Li²⁺ in a spherical cavity: hypervirial bounds

In atomic units, H = −½∇² − 3/r acts in the 3D continuum region r < 1.5, with ψ = 0 at r = 1.5. Use moments of the density to locate E, the lowest level with ℓ = 2, and its force on the wall at r = R = 1.5, meaning −∂E/∂R at fixed potential. Levels are counted within that sector.

Bounds, including intermediate ones, are rounded outwards (lower ones down, upper ones up), and the e at which the search starts is rounded down. Gaps come from the printed numbers.

With r = 1.5x and e = 4.5E, u = r × (radial function) obeys −u″ + Qu = eu, where Q = 6/x² − 9/x. Let ∫u² dx = 1 and w = u′(1)². For g(0) = 0, the commutator with g∂ + ∂g gives ⟨Dg⟩ = g(1)w, where Dg = ½g‴ + 2(e − Q)g′ − Q′g. So
  g = x: w = 2e + 9⟨1/x⟩
  g = x²: w = 4e⟨x⟩ − 12⟨1/x⟩ + 27
  g = x³: w = 6e⟨x²⟩ − 21 + 45⟨x⟩
  g = x⁴: w = 8e⟨x³⟩ − 24⟨x⟩ + 63⟨x²⟩
  g = x⁵: w = 10e⟨x⁴⟩ − 18⟨x²⟩ + 81⟨x³⟩
  g = x⁶: w = 12e⟨x⁵⟩ + 99⟨x⁴⟩
  g = x⁷: w = 14e⟨x⁶⟩ + 33⟨x⁴⟩ + 117⟨x⁵⟩
  g = x⁸: w = 16e⟨x⁷⟩ + 84⟨x⁵⟩ + 135⟨x⁶⟩
If Dg > 0 inside and g(1) ≤ 0, the two sides have opposite signs, so no level has that e. Dg is linear in e, so checking two energies excludes all between. The windows below are placed knowing the levels, from local-energy bounds.

Removing the wall at r = 1.5 lowers every level, to the Coulomb level n = 2 + 1 = 3, so E ≥ −3²/(2·3²) = −0.5000. The search therefore starts at e = −3.

g = x − 2x² + x³ has g(1) = 0 and
  x·Dg = e(2x − 8x² + 6x³) + 33 − 75x + 45x².
At e = −3 that is 33 − 81x + 69x² − 18x³, whose coefficients of x^j(1 − x)^(3 − j) are 33, 18, 6, 3.
At e = 3 that is 33 − 69x + 21x² + 18x³, which stays above 0.45 on 0 < x < 1, coming closest near x = 0.81.
This excludes −3 ≤ e ≤ 3.

g = x − 4x³ + 3x⁴ has g(1) = 0 and
  x·Dg = e(2x − 24x³ + 24x⁴) + 9 + 84x − 252x² + 189x³.
At e = 3 that is 9 + 90x − 252x² + 117x³ + 72x⁴, which stays above 5.8 on 0 < x < 1, coming closest near x = 0.68.
At e = 7 that is 9 + 98x − 252x² + 21x³ + 168x⁴, which stays above 1.6 on 0 < x < 1, coming closest near x = 0.69.
This excludes 3 ≤ e ≤ 7.

g = x − 5x² + 26x³ − 60x⁴ + 55x⁵ − 17x⁶ has g(1) = 0 and
  x·Dg = e(2x − 20x² + 156x³ − 480x⁴ + 550x⁵ − 204x⁶) + 69 − 681x + 2610x² − 4770x³ + 4455x⁴ − 1683x⁵.
At e = 7 that is 69 − 667x + 2470x² − 3678x³ + 1095x⁴ + 2167x⁵ − 1428x⁶, which stays above 4.9 on 0 < x < 1, coming closest near x = 0.28.
At e = 12 that is 69 − 657x + 2370x² − 2898x³ − 1305x⁴ + 4917x⁵ − 2448x⁶, which stays above 0.34 on 0 < x < 1, coming closest near x = 0.65.
This excludes 7 ≤ e ≤ 12.

g = 2x − 33x² + 273x³ − 1192x⁴ + 2715x⁵ − 3258x⁶ + 1957x⁷ − 464x⁸ has g(1) = 0 and
  x·Dg = e(4x − 132x² + 1638x³ − 9536x⁴ + 27150x⁵ − 39096x⁶ + 27398x⁷ − 7424x⁸) + 414 − 6624x + 40893x² − 123966x³ + 219915x⁴ − 257961x⁵ + 189993x⁶ − 62640x⁷.
At e = 30 that is 414 − 6504x + 36933x² − 74826x³ − 66165x⁴ + 556539x⁵ − 982887x⁶ + 759300x⁷ − 222720x⁸, which stays above 0.67 on 0 < x < 1, coming closest near x = 0.72.
At e = 39 that is 414 − 6468x + 35745x² − 60084x³ − 151989x⁴ + 800889x⁵ − 1334751x⁶ + 1005882x⁷ − 289536x⁸, which stays above 0.75 on 0 < x < 1, coming closest near x = 0.43.
This excludes 30 ≤ e ≤ 39.

Local-energy bounds show that the lowest level is the only one between e = 12 and 30, with the next Δ ≈ 45.9 higher. For each degree of g, linear programs extend chains of excluded windows inwards from those two values until the steps become small, each aimed part of the way to the known level and checked exactly. On what is left, any g with g(1) = 1 puts w between the extremes of Dg.
degree | new windows | e ≥ | e ≤ | gap/Δ | w ≥ | w ≤ | seconds
4 | 0 | 12 | 30 | 0.39 | 38 | 78 | 0.06
6 | 3 | 14 | 30 | 0.35 | 43 | 77 | 0.1
8 | 8 | 17.4 | 19.0 | 0.035 | 50.3 | 53.6 | 0.2
10 | 12 | 18.12 | 18.24 | 0.0026 | 51.66 | 51.89 | 0.4
12 | 13 | 18.1724 | 18.1772 | 1.0e-4 | 51.7679 | 51.7779 | 0.6
14 | 16 | 18.17479 | 18.17497 | 3.9e-6 | 51.77282 | 51.77320 | 0.8
The best of these give 4.038842 ≤ E ≤ 4.038883, and the force w/(2R³) = w/6.75 lies between 7.670047 and 7.670104.

The eigenfunction has e ≈ 18.17, ⟨1/x⟩ ≈ 1.714, ⟨x⟩ ≈ 0.6236 and ⟨x²⟩ ≈ 0.4100 (uncertified), so the first relation reads w ≈ 36.34 + 15.43 ≈ 51.8.